Binary alloy on the lattice of corner-sharing octahedra, with V₁, V₂ and W

The infinite lattice of corner-sharing octahedra consists of the integer points (x, y, z) with exactly one odd coordinate, with metric R² = x² + y² + z². Each site has an occupation n = 0 or 1, and H = Σ V nᵢnⱼ + Σ W nᵢnⱼnₖ, counting each pair once, with couplings labelled by symmetry class. A solute atom has n = 1, and a host atom n = 0. W acts on every image of the right triangle (−1,0,0), (1,0,0), (0,1,0) (4 per site).

class | R² | example | pairs per site
1 | 2 | (1,0,0) to (0,1,0) | 4
2 | 4 | (0,1,0) to (2,1,0), ends share 2 class-1 neighbours | 2

Bound the least energy per site E₀ at each concentration θ from 0 to 1, for (V₁, V₂, W) = (3, 1, −1), (3, 2, 1), (6, 4, 3), (8, 4, 1) and (10, −7, 2).

With spatial averages θ = ⟨n⟩, P = ⟨nᵢnⱼ⟩ and T = ⟨nᵢnⱼnₖ⟩, the energy per site is E = 4V₁P₁ + 2V₂P₂ + 4WT. An inequality that holds in every state of a small cluster can be averaged over all the cluster's symmetry images. That makes it a linear constraint on these moments in any configuration, periodic or not. Below, a, b, c, … are the values on a cluster's sites, in order, and brackets give the classes of their pairs. Coexisting domains of two structures attain the chord between their points (θ, E). Kanamori's method proves a chord to be E₀ by writing E minus the chord as a sum of nonnegative terms.

For (3, 1, −1), E = 12P₁ + 2P₂ − 4T. A search of periodic cells suggests these structures, with moments (θ, P₁, P₂, T):
I: the pure host; (0, 0, 0, 0); E = 0
II: solute atoms only at (2,1,0), (2,3,0), (0,0,1), (1,2,2), (3,2,2), (0,0,3), with periods (4,0,0), (0,4,0), (0,0,4) (24-site cell, space group Pm-3n); (1/4, 0, 0, 0); E = 0
III: solute atoms only where 2x + z ≡ 0 mod 4 (6-site cell, space group P4₂/mmc); (1/3, 0, 1/6, 0); E = 1/3
IV: solute atoms only at (0,1,0), (1,2,0), (0,3,0), (0,0,1), (1,2,2), (0,0,3), with periods (2,0,2), (2,0,−2), (0,4,0) (12-site cell, space group P4₂/mcm); (1/2, 1/6, 1/6, 1/6); E = 5/3
V: host atoms only where 2x + z ≡ 0 mod 4 (6-site cell, space group P4₂/mmc); (2/3, 1/3, 1/2, 1/3); E = 11/3
VI: host atoms only at (2,1,0), (2,3,0), (0,0,1), (1,2,2), (3,2,2), (0,0,3), with periods (4,0,0), (0,4,0), (0,0,4) (24-site cell, space group Pm-3n); (3/4, 1/2, 1/2, 1/2); E = 5
VII: the pure solute; (1, 1, 1, 1); E = 10

On the right triangle a (−1,0,0), b (1,0,0), c (0,1,0) [ac, bc in class 1; abc in T], ⟨ac(1−b) + bc(1−a)⟩ = 2P₁ − 2T, so L₁ = P₁ − T ≥ 0.
Chord I–II is exact, as E = 4L₁ + 8P₁ + 2P₂ ≥ 0.
On the square a (1,0,0), b (0,1,0), c (2,1,0), d (1,2,0) [ab, ac, bd, cd in class 1; ad, bc in 2], the integer N = a+b+c+d has ⟨N⟩ = 4θ and ⟨N²⟩ = 4θ + 8P₁ + 4P₂, so (N−1)(N−2) ≥ 0 gives L₂ = 1 − 4θ + 4P₁ + 2P₂ ≥ 0.
Chord II–III is exact, as E − (4θ − 1) = 4L₁ + L₂ + 4P₁ ≥ 0.
On (1,0,0), (0,1,0), (0,0,1) [all pairs in class 1], (a+b+c−1)(a+b+c−2) ≥ 0 gives L₃ = 1 − 3θ + 3P₁ ≥ 0.
Chord III–IV is exact, as E − (8θ − 7/3) = 4L₁ + L₂ + (4/3)L₃ ≥ 0.
On the sites of L₂, N = a+b+c+d has ⟨N⟩ = 4θ and ⟨N²⟩ = 4θ + 8P₁ + 4P₂, so (N−2)(N−3) ≥ 0 gives L₄ = 3 − 8θ + 4P₁ + 2P₂ ≥ 0.
Chord IV–V is exact, as E − (12θ − 13/3) = 4L₁ + (4/3)L₃ + L₄ ≥ 0.
On (1,0,0), (0,1,0) [in class 1], L₅ = ⟨(1−a)(1−b)⟩ = 1 − 2θ + P₁ ≥ 0.
Chord V–VI is exact, as E − (16θ − 7) = 4L₁ + L₄ + 4L₅ ≥ 0.
On (0,1,0), (2,1,0) [in class 2], L₆ = ⟨(1−a)(1−b)⟩ = 1 − 2θ + P₂ ≥ 0.
Chord VI–VII is exact, as E − (20θ − 10) = 4L₁ + 8L₅ + 2L₆ ≥ 0.

The formation energies E − 10θ are −5/2 (II), −3 (III), −10/3 (IV), −3 (V) and −5/2 (VI). A linear program at fixed θ also bounds E₀, starting from the range that the one-site moment leaves each term alone (Fréchet's inequalities). The table gives its bound at the θ of II, III, IV, V and VI as larger clusters are admitted, and the worst gap there, relative to the 37/27 by which V beats a random arrangement with the same θ, which has E = 136/27.

θ | 1/4 | 1/3 | 1/2 | 2/3 | 3/4 | gap
each term alone (Fréchet) | −1 | −4/3 | −2 | 2 | 4 | 268%
plus L on ≤ 3 sites | 0 | 0 | 4/3 | 10/3 | 5 | 24%
plus L on ≤ 4 sites | 0 | 1/3 | 5/3 | 11/3 | 5 | 0

For (3, 2, 1), E = 12P₁ + 4P₂ + 4T. The candidates are:
I: θ = 0, E = 0
II: θ = 1/4, E = 0
III: θ = 1/3, E = 2/3
VIII: solute atoms only where x − y − z ≡ 1 mod 4 (6-site cell, space group R-3m); (1/2, 1/4, 0, 0); E = 3
IX: host atoms only at (0,0,1), (0,1,2), with periods (2,2,0), (2,0,2), (0,2,2) (6-site cell, space group Imma); (2/3, 5/12, 1/3, 1/6); E = 7
X: host atoms only at (0,0,−1), (2,1,0), (0,3,0), (0,0,1), (1,2,2), (3,2,2), with periods (4,0,0), (2,4,0), (2,0,4) (24-site cell, space group I4/mcm); (3/4, 1/2, 1/2, 5/12); E = 29/3
XI: host atoms only at (0,0,1), with periods (2,2,0), (2,0,2), (0,2,2) (6-site cell, space group I4/mmm); (5/6, 2/3, 2/3, 1/2); E = 38/3
VII: θ = 1, E = 20

Chord I–II is exact, as E = 12P₁ + 4P₂ + 4T ≥ 0.
Chord II–III is exact, as E − (8θ − 2) = 2L₂ + 4P₁ + 4T ≥ 0.
On a (0,−1,0), b (−1,0,0), c (1,0,0), d (0,1,0), e (0,0,1), add these lines, whose means follow the arrows:
  −(a + b + c + d) − 2e → −6θ
  ae + be + ce + de → 4P₁
  abc + abd + acd + bcd → 4T
Over 2⁵ states the least sum is −2, so L₇ = 1 − 3θ + 2P₁ + 2T ≥ 0.
Chord III–VIII is exact, as E − (14θ − 4) = 2L₂ + 2L₇ ≥ 0.
On the regular octahedron a (0,0,−1), b (0,−1,0), c (−1,0,0), d (1,0,0), e (0,1,0), f (0,0,1), add:
  −4(a + b + c + d + e + f) → −24θ
  ab + ac + ad + ae + bc + bd + bf + ce + cf + de + df + ef → 12P₁
  abe + abf + acd + acf + adf + aef + bcd + bce + bde + bef + cde + cdf → 12T
Over 2⁶ states the least sum is −9, so L₈ = 3 − 8θ + 4P₁ + 4T ≥ 0.
Chord VIII–IX is exact, as E − (24θ − 9) = 2L₄ + L₈ ≥ 0.
On the sites of L₈, add:
  −10(a + b + c + d + e + f) → −60θ
  2(ab + ac + ad + ae + bc + bd + bf + ce + cf + de + df + ef) → 24P₁
  abe + abf + acd + acf + adf + aef + bcd + bce + bde + bef + cde + cdf → 12T
Over 2⁶ states the least sum is −28, so L₉ = 7 − 15θ + 6P₁ + 3T ≥ 0.
Chord IX–X is exact, as E − (32θ − 43/3) = L₄ + 2L₆ + (4/3)L₉ ≥ 0.
Chord X–XI is exact, as E − (36θ − 52/3) = 4L₅ + 4L₆ + (4/3)L₉ ≥ 0.
On the sites of L₁, L₁₀ = ⟨c(1−a)(1−b)⟩ = θ − 2P₁ + T ≥ 0.
Chord XI–VII is exact, as E − (44θ − 24) = 20L₅ + 4L₆ + 4L₁₀ ≥ 0.
The formation energies E − 20θ are −5 (II), −6 (III), −7 (VIII), −19/3 (IX), −16/3 (X) and −4 (XI).

For (6, 4, 3), E = 24P₁ + 8P₂ + 12T. The candidates are:
I: θ = 0, E = 0
II: θ = 1/4, E = 0
III: θ = 1/3, E = 4/3
VIII: θ = 1/2, E = 6
IX: θ = 2/3, E = 44/3
XI: θ = 5/6, E = 82/3
VII: θ = 1, E = 44

Chord I–II is exact, as E = 24P₁ + 8P₂ + 12T ≥ 0.
Chord II–III is exact, as E − (16θ − 4) = 4L₂ + 8P₁ + 12T ≥ 0.
Chord III–VIII is exact, as E − (28θ − 8) = 4L₂ + 4L₇ + 4T ≥ 0.
Chord VIII–IX is exact, as E − (52θ − 20) = 4L₄ + (8/3)L₈ + (4/3)L₁₀ ≥ 0.
Chord IX–XI is exact, as E − (76θ − 36) = 8L₆ + 4L₉ ≥ 0.
Chord XI–VII is exact, as E − (100θ − 56) = 48L₅ + 8L₆ + 12L₁₀ ≥ 0.
The formation energies E − 44θ are −11 (II), −40/3 (III), −16 (VIII), −44/3 (IX) and −28/3 (XI).

For (8, 4, 1), E = 32P₁ + 8P₂ + 4T. The candidates are:
I: θ = 0, E = 0
II: θ = 1/4, E = 0
III: θ = 1/3, E = 4/3
XII: solute atoms only at (0,1,0), (1,2,0), (0,0,1), (1,2,2), (0,3,2), (0,0,3), with periods (2,0,2), (2,0,−2), (0,4,0) (12-site cell, space group P4₂/nnm); (1/2, 1/6, 1/6, 1/12); E = 7
V: θ = 2/3, E = 16
X: θ = 3/4, E = 65/3
XI: θ = 5/6, E = 86/3
VII: θ = 1, E = 44

Chord I–II is exact, as E = 32P₁ + 8P₂ + 4T ≥ 0.
Chord II–III is exact, as E − (16θ − 4) = 4L₂ + 16P₁ + 4T ≥ 0.
Chord III–XII is exact, as E − (34θ − 10) = 4L₂ + 4L₃ + 2L₇ ≥ 0.
On the sites of L₇, add:
  −2(a + b + c + d) − 3e → −11θ
  ab + ac + ae + bd + be + cd + ce + de → 8P₁
  ade + bce → 2T
Over 2⁵ states the least sum is −4, so L₁₁ = 4 − 11θ + 8P₁ + 2T ≥ 0.
Chord XII–V is exact, as E − (54θ − 20) = 4L₄ + 2L₁₁ ≥ 0.
Chord V–X is exact, as E − (68θ − 88/3) = 4L₄ + 8L₅ + (4/3)L₉ ≥ 0.
Chord X–XI is exact, as E − (84θ − 124/3) = 24L₅ + 8L₆ + (4/3)L₉ ≥ 0.
Chord XI–VII is exact, as E − (92θ − 48) = 40L₅ + 8L₆ + 4L₁₀ ≥ 0.
The formation energies E − 44θ are −11 (II), −40/3 (III), −15 (XII), −40/3 (V), −34/3 (X) and −8 (XI).

For (10, −7, 2), E = 40P₁ − 14P₂ + 8T. The candidates are:
I: θ = 0, E = 0
XIII: solute atoms only where x ≡ 1 mod 2 (3-site cell, space group P4/mmm); (1/3, 0, 1/3, 0); E = −14/3
XIV: solute atoms only at (0,1,0), (0,0,1), (0,1,2), with periods (2,0,0), (0,2,0), (0,0,4) (6-site cell, space group Pmmm); (1/2, 1/6, 1/2, 1/12); E = 1/3
XV: host atoms only where z ≡ 1 mod 2 (3-site cell, space group P4/mmm); (2/3, 1/3, 2/3, 1/3); E = 20/3
XVI: host atoms only where z ≡ 1 mod 4 (6-site cell, space group P4/mmm); (5/6, 2/3, 5/6, 1/2); E = 19
VII: θ = 1, E = 34

On the sites of L₆, L₁₂ = ⟨b(1−a)⟩ = θ − P₂ ≥ 0.
Chord I–XIII is exact, as E + 14θ = 14L₁₂ + 40P₁ + 8T ≥ 0.
Chord XIII–XIV is exact, as E − (30θ − 44/3) = (32/3)L₃ + 4L₇ + 14L₁₂ ≥ 0.
Chord XIV–XV is exact, as E − (38θ − 56/3) = (8/3)L₃ + 4L₁₁ + 14L₁₂ ≥ 0.
Chord XV–XVI is exact, as E − (74θ − 128/3) = 24L₅ + (8/3)L₉ + 14L₁₂ ≥ 0.
Chord XVI–VII is exact, as E − (90θ − 56) = 56L₅ + 8L₁₀ + 14L₁₂ ≥ 0.
The formation energies E − 34θ are −16 (XIII), −50/3 (XIV), −16 (XV) and −28/3 (XVI).

The searches whose results were kept took 1 s.